A ladder of bounds on the lowest ¹A₁, ³B₂ and ¹B₂ levels of Li₃⁷⁺ (isosceles triangle with apex angle 90°, R = 1.5 bohr)

Two electrons move in the continuum around fixed nuclei: Li(1) and Li(3) are each a distance R from Li(2), at an angle of 90°, where R = 1.5. In atomic units Ĥ = h₁ + h₂ + 1/r₁₂, with h = −∇²/2 − 3/r_Li(1) − 3/r_Li(2) − 3/r_Li(3). Energies omit the nuclear repulsion, 2·9/1.5 + 9/2.121 ≈ 16.243. The point group is C2v, with Li(1) at (0, 1.06, −0.35), Li(2) at (0, 0, 0.71) and Li(3) at (0, −1.06, −0.35). In each of the sectors ¹A₁ (totally symmetric), ³B₂ (transforming like y) and ¹B₂, the levels are E₀ ≤ E₁ ≤ …, with each multiplet counted once. Enclose E₀.

Bounds are rounded outwards (lower ones and ρ down, upper ones up). Percentage gaps come from the printed numbers.

The simplest bound unites the centres. With the hydrogen-like g_A = −∇²/2 − 9/r_A, h = (1/3)g_Li(1) + (1/3)g_Li(2) + (1/3)g_Li(3), so dropping the repulsion and filling each g's shells gives at least −81 for singlets (1s²) and −50.625 for triplets (1s 2s). The states of h below −1.9 are counted by the eigenvalues above 1 of its Birman–Schwinger kernel. Expanding that in 1950 Sturmians, with a bound on the rest, shows that eigenvalue number 29 is at most 0.991, so there are only 28: 12×a₁ + 7×b₂ + 6×b₁ + 3×a₂. Gaussian orbitals |i⟩ approximate those, and 4×b₂ + 5×a₁ + b₁ + a₂ more allow for correlation. Bounds on their residuals prove h ≥ Σ eᵢ|i⟩⟨i| − 1.9(1 − P), where P projects on all 39. These are the main ones used below, with their radius about the centre of charge, their mean inverse distance from each kind of centre (which shows where they sit) and their e:

orbital | √⟨r²⟩ | ⟨1/r_Li(1)⟩ | ⟨1/r_Li(2)⟩ | e
1a₁ | 0.898 | 0.91 | 2.39 | −8.790
1b₂ | 1.20 | 1.77 | 0.70 | −7.916
2a₁ | 1.14 | 1.50 | 1.42 | −7.755
3a₁ | 1.2 | 0.93 | 0.88 | −4.762
2b₂ | 1.4 | 0.78 | 1.00 | −4.372

¹A₁ has 17·18/2 (a₁⊗a₁) + 11·12/2 (b₂⊗b₂) + 7·8/2 (b₁⊗b₁) + 4·5/2 (a₂⊗a₂) = 257 configurations. ³B₂ has 17·11 (a₁⊗b₂) + 7·4 (b₁⊗a₂) = 215 configurations. ¹B₂ has 17·11 (a₁⊗b₂) + 7·4 (b₁⊗a₂) = 215 configurations. Without repulsion a configuration has its bare energy, the sum of its e. A state with an electron outside P is only known to lie above −8.790 − 1.9 = −10.690, a ceiling on every bound from these orbitals. Bazley's projection restores part of the repulsion: by Cauchy–Schwarz, 1/r₁₂ is at least the operator that is (Q r₁₂ Q)⁻¹ on a set Q of configurations and 0 elsewhere, so that replacement lowers every level.

Alone in Q, a configuration is lifted by 1/⟨r₁₂⟩, which is less than its true ⟨1/r₁₂⟩, while the others stay at their bare energies. The lowest few are:

sector | configuration | bare | ⟨r₁₂⟩ | bare + 1/⟨r₁₂⟩ | ⟨1/r₁₂⟩
¹A₁ | (1a₁)² | −8.790 − 8.790 = −17.580 | 1.014 | −16.59 | 1.42
¹A₁ | 1a₁ 2a₁ | −8.790 − 7.755 = −16.545 | 1.160 | −15.68 | 1.38
¹A₁ | (1b₂)² | −7.916 − 7.916 = −15.832 | 1.422 | −15.13 | 1.21
¹A₁ | (2a₁)² | −7.755 − 7.755 = −15.510 | 1.450 | −14.82 | 1.08
³B₂ | 1a₁ 1b₂ | −8.790 − 7.916 = −16.706 | 1.664 | −16.11 | 0.660
³B₂ | 1b₂ 2a₁ | −7.916 − 7.755 = −15.671 | 1.974 | −15.16 | 0.550
³B₂ | 1a₁ 2b₂ | −8.790 − 4.372 = −13.162 | 1.467 | −12.48 | 0.812
³B₂ | 1b₂ 3a₁ | −7.916 − 4.762 = −12.678 | 1.599 | −12.05 | 0.762
¹B₂ | 1a₁ 1b₂ | −8.790 − 7.916 = −16.706 | 1.304 | −15.94 | 1.01
¹B₂ | 1b₂ 2a₁ | −7.916 − 7.755 = −15.671 | 0.9613 | −14.63 | 1.60
¹B₂ | 1a₁ 2b₂ | −8.790 − 4.372 = −13.162 | 1.377 | −12.44 | 0.998
¹B₂ | 1b₂ 3a₁ | −7.916 − 4.762 = −12.678 | 1.449 | −11.99 | 0.930

With Q made of all configurations of the lowest orbitals (39 s in all), each sector's first two levels are bounded as follows:

orbitals | size of Q in ¹A₁ | E₀ ≥ | E₁ ≥ | size of Q in ³B₂ | E₀ ≥ | E₁ ≥ | size of Q in ¹B₂ | E₀ ≥ | E₁ ≥
1 | 1 | −16.594 | −16.545 | 0 | −16.706 | −15.671 | 0 | −16.706 | −15.671
2 | 2 | −16.582 | −16.545 | 1 | −16.106 | −15.671 | 1 | −15.940 | −15.671
3 | 4 | −16.559 | −15.531 | 2 | −16.101 | −15.152 | 2 | −15.923 | −14.423
4 | 5 | −16.557 | −15.530 | 2 | −16.101 | −15.152 | 2 | −15.923 | −14.423
6 | 10 | −16.548 | −15.521 | 6 | −16.086 | −15.144 | 6 | −15.913 | −14.385
9 | 20 | −16.533 | −15.497 | 11 | −16.083 | −15.143 | 11 | −15.907 | −14.373
13 | 35 | −16.529 | −15.485 | 26 | −16.077 | −15.134 | 26 | −15.895 | −14.344
28 | 133 | −16.522 | −15.474 | 102 | −16.073 | −15.130 | 102 | −15.888 | −14.325
33 | 187 | −16.514 | −15.465 | 158 | −16.069 | −15.128 | 158 | −15.883 | −14.266
39 | 257 | −16.496 | −15.430 | 215 | −16.064 | −15.122 | 215 | −15.870 | −14.219

For a normalized ψ of K symmetrized correlated Gaussians, λ = ⟨Ĥ⟩ is an upper bound and r = (Ĥ − λ)ψ is the residual. If λ < ρ ≤ E₁, then (Ĥ − E₀)(Ĥ − ρ) ≥ 0, which gives Temple's E₀ ≥ λ − ‖r‖²/(ρ − λ). Even with half its kinetic energy, h is certified to stay above −15.2. So with T the electrons' kinetic energy and any s > 0, Ĥ + c ≥ (T + s)/2 for c = 30.4 + s/2. Dividing the product by Ĥ + c discounts the residual's short wavelengths, and gives the weighted bound E₀ ≥ λ − μ(ρ + c)/(ρ − λ) for a certified μ ≥ 2⟨r|(T + s)⁻¹|r⟩. Both norms are rounded up far enough to cover the rounding of λ.

¹A₁ has ρ = −15.43, s = 5 and c = 32.9:

K | λ | ‖r‖² | μ | Temple's bound | weighted bound | seconds
4 | −16.059 | 35.9 | 0.519 | −73.2 | −30.474 | 0.3
8 | −16.298 | 26.5 | 0.207 | −46.9 | −20.465 | 0.7
16 | −16.380 | 17.2 | 0.0589 | −34.5 | −17.464 | 1.4
32 | −16.403 | 8.87 | 0.00941 | −25.52 | −16.572 | 3.1
64 | −16.4066 | 3.57 | 0.00117 | −20.07 | −16.4276 | 7.7
128 | −16.40704 | 1.46 | 0.000106 | −17.91 | −16.40894 | 22
256 | −16.407076 | 0.584 | 1.40×10⁻⁵ | −17.005 | −16.407327 | 79

In the last row ρ − λ = 0.977076, so the weighted bound subtracts 1.40×10⁻⁵·17.47/0.977076 ≤ 0.000251.

³B₂ has ρ = −15.122, s = 5 and c = 32.9:

K | λ | ‖r‖² | μ | Temple's bound | weighted bound | seconds
4 | −15.691 | 43.5 | 0.614 | −92.2 | −34.875 | 0.3
8 | −15.941 | 29.5 | 0.149 | −52.0 | −19.176 | 0.5
16 | −15.995 | 16.8 | 0.0282 | −35.3 | −16.570 | 1.2
32 | −16.0072 | 7.49 | 0.00396 | −24.47 | −16.0868 | 2.8
64 | −16.00870 | 3.06 | 0.000452 | −19.46 | −16.01777 | 7.4
128 | −16.008859 | 1.25 | 4.39×10⁻⁵ | −17.42 | −16.009740 | 21
256 | −16.008873 | 0.463 | 5.84×10⁻⁶ | −16.531 | −16.008991 | 78

In the last row ρ − λ = 0.886873, so the weighted bound subtracts 5.84×10⁻⁶·17.778/0.886873 ≤ 0.000118.

¹B₂ has ρ = −14.219, s = 5 and c = 32.9:

K | λ | ‖r‖² | μ | Temple's bound | weighted bound | seconds
4 | −15.576 | 41.1 | 0.387 | −45.9 | −20.904 | 0.2
8 | −15.742 | 27.2 | 0.110 | −33.7 | −17.092 | 0.5
16 | −15.783 | 14.3 | 0.0241 | −24.93 | −16.071 | 1
32 | −15.7924 | 6.72 | 0.00376 | −20.07 | −15.8371 | 2.3
64 | −15.79380 | 2.86 | 0.000495 | −17.61 | −15.79968 | 7.0
128 | −15.793974 | 1.12 | 5.33×10⁻⁵ | −16.506 | −15.794607 | 22
256 | −15.7939916 | 0.543 | 6.65×10⁻⁶ | −16.139 | −15.7940705 | 77

In the last row ρ − λ = 1.5749916, so the weighted bound subtracts 6.65×10⁻⁶·18.681/1.5749916 ≤ 0.0000789.

Here are the lower bounds together. In brackets is each one's gap to the best upper bound, relative to the ionization energy (the ion's ground energy, from a separate trial function, less this level's upper bound: −8.756 + 16.407 = 7.651 for ¹A₁, −8.756 + 16.008 = 7.252 for ³B₂, −8.756 + 15.793 = 7.037 for ¹B₂).

method | ¹A₁ | ³B₂ | ¹B₂
united centres | −81 (844%) | −50.625 (477%) | −81 (927%)
bare | −17.580 (15%) | −16.706 (9.6%) | −16.706 (13%)
Bazley, one configuration | −16.594 (2.4%) | −16.106 (1.3%) | −15.940 (2.1%)
Bazley, 39 orbitals | −16.496 (1.2%) | −16.064 (0.76%) | −15.870 (1.1%)
Temple | −17.005 (7.8%) | −16.531 (7.2%) | −16.139 (4.9%)
weighted | −16.407327 (0.0033%) | −16.008991 (0.0016%) | −15.7940705 (0.0011%)
E₀ ∈ | [−16.407327, −16.407076] | [−16.008991, −16.008873] | [−15.7940705, −15.7939916]

³B₂ − ¹A₁ is in [0.398085, 0.398454], and the first row whose bound on ³B₂ proves that order is "Bazley, one configuration". ¹B₂ − ¹A₁ is in [0.6130055, 0.6133354], and the first row whose bound on ¹B₂ proves that order is "Bazley, one configuration". Adding at least 16.242 for the centres puts ¹A₁ above −0.166, at least 8.834 above separated ground-state Li²⁺ + Li²⁺ + Li³⁺ (−9/2 − 9/2 = −9). Adding at least 16.242 for the centres puts ³B₂ above 0.233, at least 9.233 above separated ground-state Li²⁺ + Li²⁺ + Li³⁺. The lowest triplet is ³B₂, as the same methods give ³A₁ ≥ −15.851, ³B₁ ≥ −12.858 and ³A₂ ≥ −12.081. The last trial functions have these means, which are not bounds (Σ runs over the electrons, and equivalent centres are averaged):

state | kinetic energy | r₁₂ | 1/r₁₂ | Σ1/r_Li(1) | Σ1/r_Li(2)
¹A₁ | 7.182 | 1.42 | 0.891 | 2.311 | 3.539
³B₂ | 8.499 | 1.74 | 0.628 | 2.768 | 2.842
¹B₂ | 9.027 | 1.51 | 0.765 | 2.504 | 3.521